Sum-rule bounds on the polarizability of cyanogen

Cyanogen, NCCN, is linear, in the order N–C–C–N along z. It has N–C = 1.16 Å and C–C = 1.39 Å. Ĥ is the Coulomb Hamiltonian of 10 electrons (16 more are frozen) in 10 orbitals: 5σg² 1πu⁴ 1πg⁴ of Hartree–Fock (RHF) in aug-cc-pVDZ, and the 5 virtual combinations spanning their coupled response to an electric field along z. Its rounded integrals define a finite-basis problem, not the continuum one. Energies are in Eh, with totals counted from E(RHF) = −184.610 Eh. The Fock levels are 5σg −0.624 (92% on N), 1πu −0.599 (61% on C), 1πg −0.497 (64% on N), v₁ 0.066, v₂ 0.377 and v₃ 0.378. Percentages are uncertified weights of orbitals on sets of like atoms and, below, of vectors in excitations i → a of the RHF determinant (only the largest are listed).

ψ is the lowest of 2584 ¹Ag states (in D₂h). An excited state n, at ω above it, has strength s = |⟨n|Z|ψ⟩|², where Z sums the electrons' coordinates. Bound α_zz = 2Σs/ω in atomic units, from the sums m_k = Σsωᵏ, which are expectation values in ψ, and a sharp floor under ω. Bounds are rounded outwards. Widths are taken from the printed bounds; other table entries, intermediate steps and diagnostics use unrounded values.

Z takes ψ into 2484 excited ¹B₁u states, as 77% 1πg → v₁ and 11% 5σg → v₂. The lowest (94% 1πg → v₁) has ω ≥ Δ = 0.277. Both ψ and Δ come from an untimed diagonalization, and are then verified. The sums are m₀ = 10.8083, m₁ = 5.20973, m₂ = 2.79141 and m₃ = 1.83972. Putting every ω at Δ gives Unsöld's α_zz ≤ 2m₀/Δ = 21.617/0.277 ≈ 78.1. The mean is a₁ = m₁/m₀ = 0.48201, so by convexity α_zz ≥ 21.617/0.48201 ≈ 44.8. With the variance b₁² = m₂/m₀ − a₁² ≈ 0.02593, the worst case is a 2×2 matrix with elements a₁, b₁ and a* that has one level at Δ. That needs a* = 0.277 + 0.02593/(0.48201 − 0.277) ≈ 0.4035, so α_zz ≤ 21.617/(0.48201 − 0.02593/0.4035) ≈ 51.8. From m₃ the true element is a₂ ≈ 1.281, and 21.617/(0.48201 − 0.02593/1.281) ≈ 46.8 is a lower bound again. In general the sums through m_2k fix k Lanczos steps, and α_zz = 2m₀/(a₁ − b₁²/(a₂ − b₂²/…)). As the derivatives of 1/ω alternate in sign, this is too low when cut off after a_k (Gauss), and too high when closed by the a* that puts a pole at Δ (Radau):
k | a_k | b_k | a* | α_zz ≥ | ≤ | width/middle
1 | 0.4820 | 0.1610 | 0.4035 | 44.8 | 51.8 | 14%
2 | 1.281 | 0.4783 | 0.5376 | 46.8 | 47.9 | 2.3%
3 | 1.627 | 0.6762 | 0.6968 | 47.06 | 47.28 | 0.47%
4 | 2.257 | 0.7307 | 0.6191 | 47.107 | 47.142 | 0.074%
5 | 2.586 | 0.9523 | 0.7381 | 47.1127 | 47.1184 | 0.012%

The 5 steps take 48 ms. At k = 2, Gauss puts the rounded strengths 10.42 at 0.451 and 0.39 at 1.313, and Radau 1.34 at 0.277, 9.27 at 0.489 and 0.20 at 1.535. The uncertified spectrum's main lines are 9.80 at 0.438 (92% 1πg → v₁) and 0.779 at 0.787 (81% 5σg → v₂). Radau's pole at Δ gives 20% of its bound, but that level is dark. The upper side has 71% of the unrounded slack. The oscillator strengths sum to 2m₁ = 10.4, against 10 active electrons.

For comparison, coupled Hartree–Fock with all electrons and all of aug-cc-pVDZ gives α_zz = 53.8 (uncertified). At a frequency ν < 0.277, 2/ω becomes 1/(ω − ν) + 1/(ω + ν). At k = 5, the ν² coefficient of α_zz lies in [237.05, 237.64], and α_zz(ν) in:
ν | k = 1 | k = 2 | k = 5
0.083 | [46.2, 55.1] | [48.4, 50.0] | [48.806, 48.817]
0.17 | [51.2, 71.6] | [54.4, 59.0] | [55.166, 55.218]
0.25 | [61.3, 187.0] | [67.3, 103.8] | [69.01, 69.69]

Changing C–C from 1.39 Å, with new orbitals:
C–C | Δ | m₀ | a₁ | b₁ | α_zz at k = 1 | at k = 5
1.20 Å | 0.246 | 11.26 | 0.4665 | 0.191 | [48.2, 59.7] | [51.2487, 51.2587]
1.50 Å | 0.295 | 10.57 | 0.4966 | 0.143 | [42.5, 47.6] | [44.4686, 44.4736]
1.70 Å | 0.324 | 10.40 | 0.5122 | 0.118 | [40.6, 43.6] | [41.8018, 41.8071]

So α_zz falls at each step from 1.20 Å to 1.70 Å.